First hole band in a continuum model of alternately twisted trilayer WS₂ at 1.5°

Take a moiré period of 12.1 nm and a mass of 0.4 mₑ, rounded so that a wave p = (h, j), in reciprocal vectors 60° apart, costs 34|p|² = 34(h² + hj + j²) meV. Summing over g = (1, 0), (−1, 1), (0, −1), and with illustrative couplings, one valley's holes see −10 Σ cos(g·r + 50°) in layer 1, −20 Σ cos(g·r − 50°) in layer 2 and −10 Σ cos(g·r + 50°) in layer 3. Tunnelling out of layer 2 multiplies by −24 Σ exp(iq·r), over q = (−1/3, −1/3), (2/3, −1/3), (−1/3, 2/3). Bloch vector k has p = k + G + K in layers 1 and 3 and k + G − K in layer 2, with K = (1/3, 1/3). G is any reciprocal vector. With bands E₁(k) ≤ E₂(k) ≤ …, bound the first one's width W and the gap Δ = min E₂ − max E₁, and test whether the band is topological.

Bounds not marked as approximate are rounded outwards (lower ones down, upper ones up), scaled squared distances up and margins down. Percentages and bounds on W and Δ come from the printed numbers.

The potential is at least −38.6 and the tunnelling at most 101.9 in norm, so H ≥ 34|p|² − 140.5. Using that on the waves beyond a cutoff, in the Schur complement, gives a lower matrix to set against Ritz's. At Γ and ±K, combine each wave with its turns by 120°, which takes (1, 0) to (−1, 1), and by 240°, weighted by 1, ωᵐ and ω²ᵐ, with ω = exp(2πi/3). H conserves this rotation index m, and the waves with |p|² ≤ 1/3 give these small matrices:

k | m | layer: diagonal entry | size of coupling | lowest level ≤ | with more waves
Γ | 0 | 1: 34/3 − 10 cos 50° ≈ 4.905; 2: 34/3 − 20 cos 50° ≈ −1.522; 3: 34/3 − 10 cos 50° ≈ 4.905 | 48, 48 | −66.266 | [−87.528, −87.527]
Γ | 1 | 1: 34/3 − 10 cos 170° ≈ 21.1814; 2: 34/3 − 20 cos 170° ≈ 31.0295; 3: 34/3 − 10 cos 170° ≈ 21.1814 | 24, 24 | −8.190 | [−48.652, −48.651]
Γ | 2 | 1: 34/3 − 10 cos 290° ≈ 7.913; 2: 34/3 − 20 cos 290° ≈ 4.493; 3: 34/3 − 10 cos 290° ≈ 7.913 | 24, 24 | −27.781 | [−49.693, −49.692]
K | 0 | 1: 34/3 − 10 cos 50° ≈ 4.905; 2: 0; 3: 34/3 − 10 cos 50° ≈ 4.905 | 24√3, 24√3 | −56.386 | [−87.783, −87.782]
K | 1 | 1: 34/3 − 10 cos 290° ≈ 7.9131; 3: 34/3 − 10 cos 290° ≈ 7.9131 | 0 | 7.914 | [−47.140, −47.139]
K | 2 | 1: 34/3 − 10 cos 170° ≈ 21.1814; 3: 34/3 − 10 cos 170° ≈ 21.1814 | 0 | 21.182 | [−47.275, −47.274]
−K | 0 | 1: 0; 2: 34/3 − 20 cos 50° ≈ −1.522; 3: 0 | 24√3, 24√3 | −59.553 | [−87.777, −87.776]
−K | 1 | 2: 34/3 − 20 cos 290° ≈ 4.493 | – | 4.493 | [−47.618, −47.617]
−K | 2 | 2: 34/3 − 20 cos 170° ≈ 31.0295 | – | 31.030 | [−46.932, −46.931]

In the whole zone |k| ≤ 1/√3, and one lower matrix serves for all levels below −46 if the omitted waves lie higher:

waves | omitted waves at least | upper − lower for E₁ and E₂ at the corners
36 | 34(√(13/3) − 1/√3)² − 140.5 ≈ −64 | no bound
63 | 34(√(19/3) − 1/√3)² − 140.5 ≈ −13 | up to about 7.4
108 | 34(√(31/3) − 1/√3)² − 140.5 ≈ 96 | up to about 0.068
162 | 34(√(49/3) − 1/√3)² − 140.5 ≈ 268 | up to about 0.00027
270 | 34(√(76/3) − 1/√3)² − 140.5 ≈ 535 | up to about 6.9×10⁻⁸

The rotations and a mirror with complex conjugation leave 1/6 of the zone, a triangle with corners Γ = (0, 0), K′ = (2/3, −1/3) and K = (1/3, 1/3) (K′ is equivalent to −K). Cut it into cells, and let μ ≤ E₁ be the lower matrix's least eigenvalue. For any point c, μ − 34|k − c|² is concave in k, so its least value at the corners bounds the whole cell. With rounded entries, four triangles give E₁ ≥ −89.880:

corners | μ there | c | 34 × squared distance to c | least difference
Γ, (1/3, −1/6), (1/6, 1/6) | −87.528, −87.668, −87.670 | (0.17, 0) | 0.983, 0.926, 0.926 | −88.596
(1/6, 1/6), (1/3, −1/6), K | −87.670, −87.668, −87.783 | (0.33, 0.09) | 0.682, 2.212, 2.042 | −89.880
(1/3, −1/6), (1/2, 0), K | −87.668, −87.752, −87.783 | (0.33, 0.09) | 2.212, 0.738, 2.042 | −89.880
(1/3, −1/6), K′, (1/2, 0) | −87.668, −87.777, −87.752 | (0.51, −0.17) | 1.042, 0.872, 0.929 | −88.710

From above, freeze each cell's lowest state at its centre. Its energy is convex in k, so the corners prove E₁ ≤ −85.407:

corners | frozen state's energy there
Γ, (1/3, −1/6), (1/6, 1/6) | −86.536, −86.690, −86.691
(1/6, 1/6), (1/3, −1/6), K | −87.354, −85.407, −85.638
(1/3, −1/6), (1/2, 0), K | −85.460, −87.449, −85.587
(1/3, −1/6), K′, (1/2, 0) | −86.755, −86.853, −86.806

E₂ is bounded from below like E₁, after adding to the lower matrix a large multiple of the projector on the centre's lowest state, which has rank one. Conversely, E₁ ≤ −87.78285 at K, E₁ ≥ −87.52703 at Γ and E₂ ≤ −49.69265 at Γ, so Δ ≤ 37.83438 and W ≥ 0.25582. The slack is the distance to that, as a share of it. Now bisect the worst cell repeatedly, each half keeping its parent's bound if that is better. Here the corner values and distances aren't rounded.

triangles, at most | min E₁ ≥ | max E₁ ≤ | min E₂ ≥ | W ≤ | slack | time
4 | −89.851 | −85.407 | −52.204 | 4.444 | 1637% | 1.9 s
16 | −88.286 | −86.990 | −49.736 | 1.296 | 407% | 8.1 s
64 | −87.868 | −87.491 | −49.693 | 0.377 | 47% | 34 s
256 | −87.7839 | −87.5270 | −49.6927 | 0.2569 | 0.42% | 85 s
1024 | −87.78286 | −87.52702 | −49.69266 | 0.25584 | 0.0078% | 240 s

So 0.25582 ≤ W ≤ 0.25584 and 37.83436 ≤ Δ ≤ 37.83438 meV. The band is isolated, with Δ/W ≥ 147, and has m = 0, 0 and 0 at Γ, K and −K. Up to sign, their sum is the Chern number modulo 3, so that is a multiple of 3, perhaps zero.

As the bias (half of which is added to layer 1, and half taken from the last layer) varies from its 0 meV, these are the lowest state's m and the least margin by which it lies below the next:

bias | Γ | K | −K
0 | 0, by 37 | 0, by 40 | 0, by 40
5 | 0, by 37 | 0, by 40 | 0, by 40
15 | 0, by 37 | 0, by 40 | 0, by 40
40 | 0, by 37 | 0, by 39 | 0, by 39
80 | 0, by 34 | 0, by 36 | 0, by 39